Free energy of the Ising model with couplings of both signs on the fluorite net with two types of bond

The infinite fluorite net has sites A, B and C in each cell (x,y,z). With a bare letter meaning cell 0, the bonds of type 1 are the translates of A–B, A–B(−1,0,0), A–B(0,−1,0), B–C, B–C(−1,0,0) and B–C(0,−1,0); those of type 2 are the translates of A–B(0,0,−1) and B–C(0,0,−1). Each site has a spin + or −, and δᵢⱼ is 1 for equal spins and 0 otherwise. The Boltzmann weight has a factor (7/8)^δᵢⱼ for each bond of type 1 and 3^δᵢⱼ for each bond of type 2. Up to a shift of the energy's zero, that is H = −ΣJσᵢσⱼ with βJ₁ = −0.067 and βJ₂ = 0.549. Z sums these weights on a box of N sites with free boundaries. Bound p = lim (ln Z)/N, which is −βf per site.

Bounds are rounded outwards (lower ones down, upper ones up). Gaps and percentages come from the printed numbers.

Label sublattices by z mod 2, and give the states +, − independent probabilities (1/3, 2/3) on A₀ and C₀; (2/3, 1/3) on A₁ and C₁; (8/11, 3/11) on B₀; (3/11, 8/11) on B₁. By Gibbs–Bogoliubov, p is at least any state's entropy plus its mean log weight, here 0.6197 + (28/33) ln(7/8) + (38/99) ln 3, so p ≥ 0.9280.

Order the sites by z, then y, then x, then letter, and write the weight as a product of one factor W per site, which depends on that site and on a few earlier ones, its shield. Summing over the last site turns its W into a number R(shield), and so on backwards, so each site multiplies Z by between min R and max R. Moving a positive factor from some sites in one W to their translates in another leaves p unchanged, and can make R more even. Each site is numbered 0, and its shield 1, 2, … is the first k of its list, but always includes those before the semicolon, with which it interacts.
A: B(−1,0,0), B(0,−1,0), B(0,0,−1); C(0,0,−1), C(−1,0,0), C(0,−1,0), B(0,1,−1), B(1,0,−1), B(1,−1,0), C(0,1,−1), C(1,0,−1), C(−1,1,−1)
B: A, C(−1,0,0), C(0,−1,0), C(0,0,−1); B(0,1,−1), B(1,0,−1), B(1,−1,0), C(0,1,−1), C(1,0,−1), C(−1,1,−1), C(1,−1,0), B(−1,0,0)
C: B; C(0,1,−1), C(1,0,−1), C(1,−1,0), B(1,1,−1), B(0,2,−1), B(0,1,−1), B(2,0,−1), B(1,0,−1), C(−1,0,0), C(0,−1,0), C(1,1,−1)
Shield states are listed up to reversing all spins.

With nothing moved, only the sites that interact with site 0 matter.
A: W = (7/8)^(δ₀₁ + δ₀₂) · 3^δ₀₃, so R(+++) = 147/64 + 1 = 211/64, R(++−) = 49/64 + 3 = 241/64, R(+−+) = R(+−−) = 21/8 + 7/8 = 7/2.
B: W = (7/8)^(δ₀₁ + δ₀₂ + δ₀₃) · 3^δ₀₄, so R(++++) = 1029/512 + 1 = 1541/512, R(+++−) = 343/512 + 3 = 1879/512, R(++−+) = R(+−++) = R(+−−−) = 147/64 + 7/8 = 203/64, R(++−−) = R(+−+−) = R(+−−+) = 49/64 + 21/8 = 217/64.
C: W = (7/8)^δ₀₁, and R = 7/8 + 1 = 15/8 always.
Hence 211/64 × 1541/512 × 15/8 ≤ e^(3p) ≤ 241/64 × 1879/512 × 15/8, and 0.974 ≤ p ≤ 1.085.

At k = 2, move factors from 3,4 of B to 0,2 of C.
A: W = (7/8)^(δ₀₁ + δ₀₂) · 3^δ₀₃, so R(+++) = 147/64 + 1 = 211/64, R(++−) = 49/64 + 3 = 241/64, R(+−+) = R(+−−) = 21/8 + 7/8 = 7/2.
B: W = (7/8)^(δ₀₁ + δ₀₂ + δ₀₃) · 3^δ₀₄ · (12/11)^δ₃₄, so R(++++) = 2.192 + 1.091 = 3.283, R(+++−) = 0.670 + 3.000 = 3.670, R(++−+) = 2.297 + 0.875 = 3.172, R(++−−) = 0.835 + 2.864 = 3.699, R(+−++) = R(+−−−) = 2.5057 + 0.9545 ≈ 3.460, R(+−+−) = R(+−−+) = 0.766 + 2.625 = 3.391.
C: W = (7/8)^δ₀₁ · (11/12)^δ₀₂, so R(++) = 77/96 + 1 = 173/96, R(+−) = 7/8 + 11/12 = 43/24.
Hence, rounding outwards, 211/64 × 3.171 × 43/24 ≤ e^(3p) ≤ 241/64 × 3.699 × 173/96, and 0.976 ≤ p ≤ 1.075.

At k = 4, move factors from 3,4 of A to 1,0 of C; 1,4 of B to 0,4 of A; 2,4 of B to 0,3 of C and 3,4 of B to 0,2 of C.
A: W = (7/8)^(δ₀₁ + δ₀₂) · 3^δ₀₃ · (33/32)^δ₃₄ · (14/15)^δ₀₄, so R(++++) = 2.211 + 1.031 = 3.242, R(+++−) = 2.297 + 0.933 = 3.230, R(++−+) = 0.715 + 3.000 = 3.715, R(++−−) = 0.7896 + 2.8875 ≈ 3.677, R(+−++) = R(+−−−) = 2.527 + 0.902 = 3.429, R(+−+−) = R(+−−+) = 2.625 + 0.817 = 3.442.
B: W = (7/8)^(δ₀₁ + δ₀₂ + δ₀₃) · 3^δ₀₄ · (15/14)^(δ₁₄ + δ₂₄ + δ₃₄), so R(++++) = 2.472 + 1.230 = 3.702, R(+++−) = 0.670 + 3.000 = 3.670, R(++−+) = R(+−++) = R(+−−−) = 2.637 + 1.004 = 3.641, R(++−−) = R(+−+−) = R(+−−+) = 0.820 + 2.813 = 3.633.
C: W = (7/8)^δ₀₁ · (32/33)^δ₀₁ · (14/15)^(δ₀₂ + δ₀₃), so R(++++) = R(+++−) = 0.739 + 1 = 1.739, R(+−−+) = R(+−−−) = 0.8485 + 0.8711 ≈ 1.720, and otherwise R = 1.725.
Hence, rounding outwards, 3.230 × 3.632 × 1.719 ≤ e^(3p) ≤ 3.715 × 3.702 × 1.740, and 1.001 ≤ p ≤ 1.059.

At k = 5, move factors from 2,3 of A to 0,5 of B; 3,4 of A to 1,0 of C; 1,4 of B to 0,4 of A; 4,5 of B to 3,0 of B; 2,4 of B to 0,3 of C and 3,4 of B to 0,2 of C.
A: W = (7/8)^(δ₀₁ + δ₀₂) · 3^δ₀₃ · (15/14)^(−δ₀₄ + δ₂₃) · (27/26)^δ₃₄, so R(+++++) = R(++++−) = 3.498, R(+++−+) = R(+++−−) = 3.461, R(++−++) = R(++−+−) = 0.715 + 3.000 = 3.715, R(++−−+) = R(++−−−) = 3.703, R(+−+++) = R(+−++−) = 3.453, R(+−+−+) = R(+−+−−) = 2.625 + 0.817 = 3.442, R(+−−++) = R(+−−+−) = 3.688, R(+−−−+) = R(+−−−−) = 3.700.
B: W = (7/8)^(δ₀₁ + δ₀₂ + δ₀₃) · 3^δ₀₄ · (14/15)^(δ₀₅ − δ₁₄ − δ₂₄) · (28/29)^(δ₀₃ − δ₄₅) · (12/11)^δ₃₄, so R(+++++) = 2.349 + 1.297 = 3.646, R(++++−) = 3.599, R(+++−+) = 3.604, R(+++−−) = 3.570, R(++−++) = 3.553, R(++−+−) = 3.542, R(++−−+) = 3.544, R(++−−−) = 0.865 + 2.673 = 3.538, R(+−+++) = R(+−−−−) = 3.565, R(+−++−) = R(+−−−+) = 3.547, R(+−+−+) = R(+−−+−) = 3.552, R(+−+−−) = R(+−−++) = 3.539.
C: W = (7/8)^δ₀₁ · (26/27)^δ₀₁ · (14/15)^δ₀₃ · (11/12)^δ₀₂, so R(++−++) = R(++−+−) = R(++−−+) = R(++−−−) = 0.7724 + 0.9333 ≈ 1.706, R(+−+++) = R(+−++−) = R(+−+−+) = R(+−+−−) = 0.786 + 0.917 = 1.703, R(+−−++) = R(+−−+−) = R(+−−−+) = R(+−−−−) = 0.8426 + 0.8556 ≈ 1.698, and otherwise R = 1.721.
Hence, rounding outwards, 3.441 × 3.537 × 1.698 ≤ e^(3p) ≤ 3.715 × 3.647 × 1.721, and 1.009 ≤ p ≤ 1.050.

Next, arbitrary moved factors are optimized for each side separately, the lower one by a local search. The upper bound is then the Markov entropy decomposition, which replaces the entropy per site by that of a site given its shield. Gaps are relative to Δ = p − 0.9258, the gain over uniformly random states, which is 0.102 at the midpoint of the best bounds.
k | shield states | p ≥ | p ≤ | gap/Δ | time
1 | 13 | 0.974 | 1.085 | 109% | 0.05 s
2 | 14 | 0.982 | 1.073 | 89% | 0.05 s
3 | 16 | 0.991 | 1.064 | 72% | 0.05 s
4 | 24 | 1.003 | 1.052 | 48% | 0.07 s
6 | 96 | 1.0238 | 1.0323 | 8.3% | 0.1 s
8 | 384 | 1.0247 | 1.0310 | 6.2% | 0.2 s
10 | 1,536 | 1.0258 | 1.0292 | 3.3% | 0.6 s
12 | 6,144 | 1.0265 | 1.0283 | 1.8% | 8 s

The Bethe approximation, 1.0262, lies 0.29% of Δ below the best lower bound. At k = 8, the upper bound is 1.085 with nothing moved, no better with one-site factors, 1.0312 with pairs, no better with triples and 1.0310 with four-site factors, as with all factors.

The local distribution that attains the k = 12 upper bound has, uncertified, ⟨δᵢⱼ⟩ = 0.447 on type 1 and ⟨δᵢⱼ⟩ = 0.754 on type 2, against 0.424 and 0.576 in the product state. With the weight 3^(δᵢⱼ) changed to w^(δᵢⱼ), w = 5/2 gives p ≤ 0.9388 and w = 18/5 gives p ≤ 1.1220. As p is convex in ln w, with slope (2/3)⟨δᵢⱼ⟩ on type 2, chords to p ≥ 1.0265 prove 0.721 ≤ ⟨δᵢⱼ⟩ ≤ 0.786, averaged over bonds of type 2.